Spectral gap of a quantum graph with 14 vertices and 21 wires

The wires are AD, BL, CJ, DH, EI, FH, GJ, GM of length 1; AJ, BC, CE, CF, DE, FI, HJ of length 2; AB, DI, FG, HK, JK, KN of length 3. The Hamiltonian is −d²/dx², with ψ continuous and outgoing slopes that add up to zero at each vertex, so λ₁ = 0. Bound the gap λ₂. Does deleting a wire raise it or lower it?

Bounds are rounded outwards (lower ones down, upper ones up). Percentages and ratios come from the printed bounds.

Cutting BL, GM or KN disconnects the graph, so rearrangement compares it only with an interval of the same length 40 (Nicaise): λ₂ ≥ π²/1600 ≥ 0.00616.

From above, take ψ linear on each wire, with A = −1, B = −2, C = −1, D = −1, E = −2, F = −1, G = −1, H = 0, I = −2, J = 0, K = 5, L = −2, M = −1, N = 9.

wire | ℓ | ∫ψ′² | ∫ψ | ∫ψ²
AB | 3 | 1/3 | −9/2 | 7
AD | 1 | 0 | −1 | 1
AJ | 2 | 1/2 | −1 | 2/3
BC | 2 | 1/2 | −3 | 14/3
BL | 1 | 0 | −2 | 4
CE | 2 | 1/2 | −3 | 14/3
CF | 2 | 0 | −2 | 2
CJ | 1 | 1 | −1/2 | 1/3
DE | 2 | 1/2 | −3 | 14/3
DH | 1 | 1 | −1/2 | 1/3
DI | 3 | 1/3 | −9/2 | 7
EI | 1 | 0 | −2 | 4
FG | 3 | 0 | −3 | 3
FH | 1 | 1 | −1/2 | 1/3
FI | 2 | 1/2 | −3 | 14/3
GJ | 1 | 1 | −1/2 | 1/3
GM | 1 | 0 | −1 | 1
HJ | 2 | 0 | 0 | 0
HK | 3 | 25/3 | 15/2 | 25
JK | 3 | 25/3 | 15/2 | 25
KN | 3 | 16/3 | 21 | 151
all | 40 | 175/6 | 1 | 752/3

With its mean removed, λ₂ ≤ (175/6)/(752/3 − 1²/40) = 3500/30077 ≤ 0.1164.

On all such functions, ∫ψ′² − 0.111∫ψ² has the diagonal (1.611, 1.611, 2.241, 2.574, 1.815, 2.037, 2.148, 2.574, 1.611, 3.000, 0.667, 0.963, 0.963, 0.2223) and the off-diagonals −1.0185 for ℓ = 1, −0.537 for ℓ = 2 and −0.3888 for ℓ = 3. Of its pivots 1.61, 1.52, 2.05, 1.89, 1.51, 1.88, 2.07, 1.34, −0.055, 29.1, 0.820, 0.367, 0.494, 0.0046, one is negative, so these functions' gap exceeds 0.111. The rest of a general ψ vanishes at the vertices, adds its energy without a cross term, and costs at least π²/9. By Cauchy–Schwarz, 1/λ₂ ≤ 1/0.111 + 9/π², so λ₂ ≥ 0.1007. Dividing the wires into equal elements, the same two arguments give:

length | nodes | lower | upper | width/upper | time
1 | 33 | 0.1045 | 0.1057 | 1.1% | 2 ms
1/2 | 73 | 0.10471 | 0.10500 | 0.28% | 4 ms
1/4 | 153 | 0.104751 | 0.104822 | 0.068% | 20 ms
1/8 | 313 | 0.104761 | 0.104779 | 0.017% | 70 ms

On a wire of length ℓ, a solution of energy k² is fixed by its end values, which allows an exact count. The number of levels below k² is Σ⌊kℓ/π⌋ plus the number of negative Gaussian pivots of the vertex matrix with diagonal Σ cot kℓ and off-diagonals −1/sin kℓ.

Here every kℓ is below π, so only the pivots count.

k | pivots, A to N | count
0.32367 | 4.99, 4.69, 6.36, 5.85, 4.68, 5.83, 6.39, 4.19, −0.117, 127, 2.55, 1.15, 1.54, 2.2×10⁻⁵ | 1
0.32368 | 4.99, 4.69, 6.36, 5.85, 4.68, 5.83, 6.39, 4.19, −0.118, 126, 2.55, 1.15, 1.54, −5.1×10⁻⁵ | 2

The count alone gives 0.1047622 ≤ λ₂ ≤ 0.1047688, and its lower bound is 17 times the first one.

Deleting a wire removes both a connection and some length. The same count is repeated for each wire that lies on a loop.

deleted | trial ψ at its vertices | new λ₂ ≥ | new λ₂ ≤ | change of midpoint
HK | 0, 5 | 0.069212 | 0.069213 | −34%
JK | 0, 5 | 0.067927 | 0.067928 | −35%
AB | −1, −2 | 0.10732 | 0.10733 | +2.4%
AJ | −1, 0 | 0.10073 | 0.10074 | −3.8%
BC | −2, −1 | 0.097746 | 0.097748 | −6.7%
CE | −1, −2 | 0.10594 | 0.10595 | +1.1%
CJ | −1, 0 | 0.093013 | 0.093014 | −11%
DE | −1, −2 | 0.10571 | 0.10572 | +0.91%
DH | −1, 0 | 0.092487 | 0.092488 | −12%
DI | −1, −2 | 0.10687 | 0.10688 | +2.0%
FH | −1, 0 | 0.097680 | 0.097681 | −6.8%
FI | −1, −2 | 0.10425 | 0.10426 | −0.49%
GJ | −1, 0 | 0.099005 | 0.099007 | −5.5%
AD | −1, −1 | 0.10451 | 0.10452 | −0.24%
CF | −1, −1 | 0.10532 | 0.10533 | +0.53%
EI | −2, −2 | 0.10572 | 0.10574 | +0.92%
FG | −1, −1 | 0.10502 | 0.10503 | +0.25%
HJ | 0, 0 | 0.10475 | 0.10476 | −0.01%

Among these, the largest rise is 2.4%, for AB, and the largest fall is 35%, for JK.